A one-dimensional complex A₂B with contact forces

The real line holds two bosons A of mass 2 and charge −1 and one particle B of mass 9 and charge 2. H = Σpᵢ²/2mᵢ + Σgᵢⱼδ(xᵢ − xⱼ) over three pairs (ħ = 1), with the charges' products g(AA) = 1 and g(AB) = −2. Is A₂B stable, and where is the bottom E of its spectrum?

Decimal bounds, including those on the margin of stability, are rounded outwards (lower ones down, upper ones up). Percentages come from the printed bounds.

A pair of reduced mass μ has the cusp exp(−κ|x|), with κ = −μg: κ(AA) = −1 × 1 = −1 and κ(AB) = 2 × 18/11 = 36/11. So AB is bound at −½ × 36/11 × 2 = −36/11.

Hall–Post: the internal kinetic energy is the sum of the pairs' relative ones with weights (mᵢ + mⱼ)/13, and each weight divides that pair's energy. Dropping the AA repulsion leaves E ≥ −2 × (36/11)/(11/13) = −936/121 ≥ −7.7356.

Barta: E is at least the least Hψ/ψ of any positive ψ. The product ψ of the three cusps cancels every δ, and decays in each gap at the rate a = Σκ of the pairs spanning it. With vᵢ = −∂ᵢ ln ψ/mᵢ, the two orderings up to reflection have
ordering | a | v | Hψ/ψ = −Σ½mv² | probability
AAB | 25/11, 72/11 | −25/22, −47/22, 8/11 | −625/484 − 2209/484 − 288/121 = −1993/242 | 25/61
ABA | 25/11, 25/11 | −25/22, 0, 25/22 | −625/484 − 625/484 = −625/242 | 36/61
The least value, in AAB, proves E ≥ −1993/242 ≥ −8.2356. The probabilities go as 1/Πa, halved for ABA with no separate mirror image, and averaging gives E ≤ −6575/1342 ≤ −4.8994.

The v need not be a gradient. Squaring ∂ᵢ + mᵢvᵢ proves E ≥ −max Σ½mv² whenever the separation speeds of two neighbours, before and after their exchange, add up to at least −2g: −2 for AA and 4 for AB. The optimum rounds to this, with v reversed and negated in mirror images.
ordering | v | Σ½mv²
AAB | −0.79, −1.79, 0.58 | 5.342
ABA | −1.63, 0, 1.63 | 5.3138
In AAB, for instance, AA has 2 × (−1) = −2 and AB has 2.37 + 1.63 = 4 with ABA. Hence E ≥ −5.342.

For an upper bound, let the rate in a gap depend freely on the two groups that it separates: a = 2.7 for A–AB and 6.1 for B–A₂.
ordering | probability | v | Σ½mv² | contacts Σga
AAB | 0.4696 | −1.35, −1.7, 61/90 | 6.780 | 2.7 − 12.2 = −9.5
ABA | 0.5304 | −1.35, 0, 1.35 | 3.645 | −5.4 − 5.4 = −10.8
The unrounded entries give E ≤ −5.0726, and sums of 3, 8 and 24 such functions, with identical particles told apart and then symmetrized, give −5.1386, −5.1541 and −5.1575 (0.72 s).

Against E ≤ −5.1575, relative gaps are 50% for Hall–Post, 60% for Barta and 3.3% for the unrounded v, whose bound is −5.3295 (8 ms). Dropping the AA repulsion lowers that to −6.601. Uncertified, the optimum's multipliers (and the trial state) give probability 0.442 (0.501) to ABA and 0.558 (0.499) to AAB, while ⟨δ⟩ is 0.88 (1.15) for AA and 2.89 (2.87) for AB.

Thresholds are −36/11 for A + AB and 0 for B + A₂. So A₂B is stable, by at least 1.8847 and at most 2.0568, against A + AB.